The band edge of a layered potential

(a) A particle on the line has H = −d²/dx² + V (ħ²/2m = 1). V is periodic, and each period has layers of widths w = (1/2, 1/2, 1/4, 1/2, 1) and heights h = (0, 4, 8, 10, 1). Enclose the bottom E₀ of the spectrum.
(b) As in (a), with h = (0, 6, 8, 10, 1).
(c) As in (a), with h = (0, 16, 8, 10, 1).

Bounds are rounded outwards (lower ones down, upper ones up), the free gap is rounded down, and the rank-one test's sum is rounded up. Percentages come from the rounded numbers as printed.

(a) The bottom belongs to a periodic function, and H ≥ V + W′ − W² for any W. The mean of V is μ = (2 + 2 + 5 + 1)/(11/4) = 40/11, an upper bound. With W′ = μ − V, W passes the interfaces at 0, 20/11, 18/11, 6/11, −29/11, 0 plus a constant, so centring it gives E₀ ≥ 40/11 − (49/22)² = −641/484 > −1.325, no better than min V.

On one period −d²/dx² ≥ Δ(1 − |1⟩⟨1|), with Δ ≤ 4π²/(Σw)², the free gap, and |1⟩ the normalized constant. By Cauchy–Schwarz, H ≥ E if E < Δ and Σw/(h + Δ − E) ≤ Σw/Δ. Here 64π²/121 > 26/5 = Δ, and E = 2 passes the rank-one test: 5/32 + 5/72 + 5/224 + 5/132 + 5/21 ≤ 0.524 ≤ 55/104. So E₀ ≥ 2.

For an upper bound let g be periodic with mean zero and g″ = V − μ, so that ∫Vg = −∫g′². At depth t in each layer, the first-order correction is
  g = 69/88 − t/11 − 20t²/11: ∫g′² = 463/726, ∫g² = 9151/46464
  g = 25/88 − 21t/11 + 2t²/11: ∫g′² = 1201/726, ∫g² = 11683/232320
  g = −5/8 − 19t/11 + 24t²/11: ∫g′² = 181/484, ∫g² = 74357/464640
  g = −81/88 − 7t/11 + 35t²/11: ∫g′² = 637/726, ∫g² = 15931/46464
  g = −39/88 + 28t/11 − 29t²/22: ∫g′² = 757/363, ∫g² = 33383/116160
In all ∫g′² = 743/132, ∫g² = 8765/8448 and ∫(V − μ)g² = 10343/7260. So 1 + (2/3)g gives E₀ ≤ 40/11 + (−1486/297 + 10343/16335)/(11/4 + 8765/19008) < 2.276.

So 2.000 ≤ E₀ ≤ 2.276, a gap of 20% of the depth below V's mean (1.38). Numerically (uncertified) E₀ ≈ 2.2533. On the same scale the lower bounds −1.325 and 2.000 miss it by 259% and 18%, and the upper bounds 3.637 and 2.276 by 100% and 1.6%.

(b) The mean of V is μ = (3 + 2 + 5 + 1)/(11/4) = 4, an upper bound. With W′ = μ − V, W passes the interfaces at 0, 2, 1, 0, −3, 0 plus a constant, so centring it gives E₀ ≥ 4 − (5/2)² = −9/4 = −2.25, no better than min V.

Here 64π²/121 > 26/5 = Δ, and E = 17/8 passes the rank-one test: 20/123 + 20/363 + 10/443 + 20/523 + 40/163 ≤ 0.524 ≤ 55/104. So E₀ ≥ 17/8 = 2.125.

At depth t in each layer, the first-order correction is
  g = 145/176 − 7t/22 − 2t²: ∫g′² = 3007/2904, ∫g² = 172507/929280
  g = 29/176 − 51t/22 + t²: ∫g′² = 4921/2904, ∫g² = 83203/929280
  g = −131/176 − 29t/22 + 2t²: ∫g′² = 1093/5808, ∫g² = 117089/619520
  g = −167/176 − 7t/22 + 3t²: ∫g′² = 1039/968, ∫g² = 296507/929280
  g = −63/176 + 59t/22 − 3t²/2: ∫g′² = 1039/484, ∫g² = 168263/464640
In all ∫g′² = 3241/528, ∫g² = 17593/15360 and ∫(V − μ)g² = 10777/10560. So 1 + (2/3)g gives E₀ ≤ 4 + (−3241/594 + 10777/23760)/(11/4 + 17593/34560) < 2.466.

So 2.125 ≤ E₀ ≤ 2.466, a gap of 22% of the depth below V's mean (1.56). Numerically (uncertified) E₀ ≈ 2.4402. On the same scale the lower bounds −2.250 and 2.125 miss it by 301% and 20%, and the upper bounds 4.000 and 2.466 by 100% and 1.7%.

(c) The mean of V is μ = (8 + 2 + 5 + 1)/(11/4) = 64/11, an upper bound. With W′ = μ − V, W passes the interfaces at 0, 32/11, −24/11, −30/11, −53/11, 0 plus a constant, so centring it gives E₀ ≥ 64/11 − (85/22)² = −4409/484 > −9.11, no better than min V.

Here 64π²/121 > 26/5 = Δ, and E = 7/3 passes the rank-one test: 15/86 + 15/566 + 15/652 + 15/386 + 15/58 ≤ 0.5215 ≤ 55/104. So E₀ ≥ 7/3 > 2.33.

At depth t in each layer, the first-order correction is
  g = 45/44 − 16t/11 − 32t²/11: ∫g′² = 1664/363, ∫g² = 10247/58080
  g = −19/44 − 48t/11 + 56t²/11: ∫g′² = 992/363, ∫g² = 37303/58080
  g = −59/44 + 8t/11 + 12t²/11: ∫g′² = 31/121, ∫g² = 10973/29040
  g = −12/11 + 14t/11 + 23t²/11: ∫g′² = 2083/726, ∫g² = 13697/58080
  g = 3/44 + 37t/11 − 53t²/22: ∫g′² = 1033/363, ∫g² = 2653/2640
In all ∫g′² = 877/66, ∫g² = 12869/5280 and ∫(V − μ)g² = 18017/7260. So 1 + (1/2)g gives E₀ ≤ 64/11 + (−877/88 + 18017/29040)/(11/4 + 12869/21120) < 3.04.

So 2.33 ≤ E₀ ≤ 3.04, a gap of 24% of the depth below V's mean (2.91). Numerically (uncertified) E₀ ≈ 2.910. On the same scale the lower bounds −9.11 and 2.33 miss it by 413% and 20%, and the upper bounds 5.82 and 3.04 by 100% and 4.5%.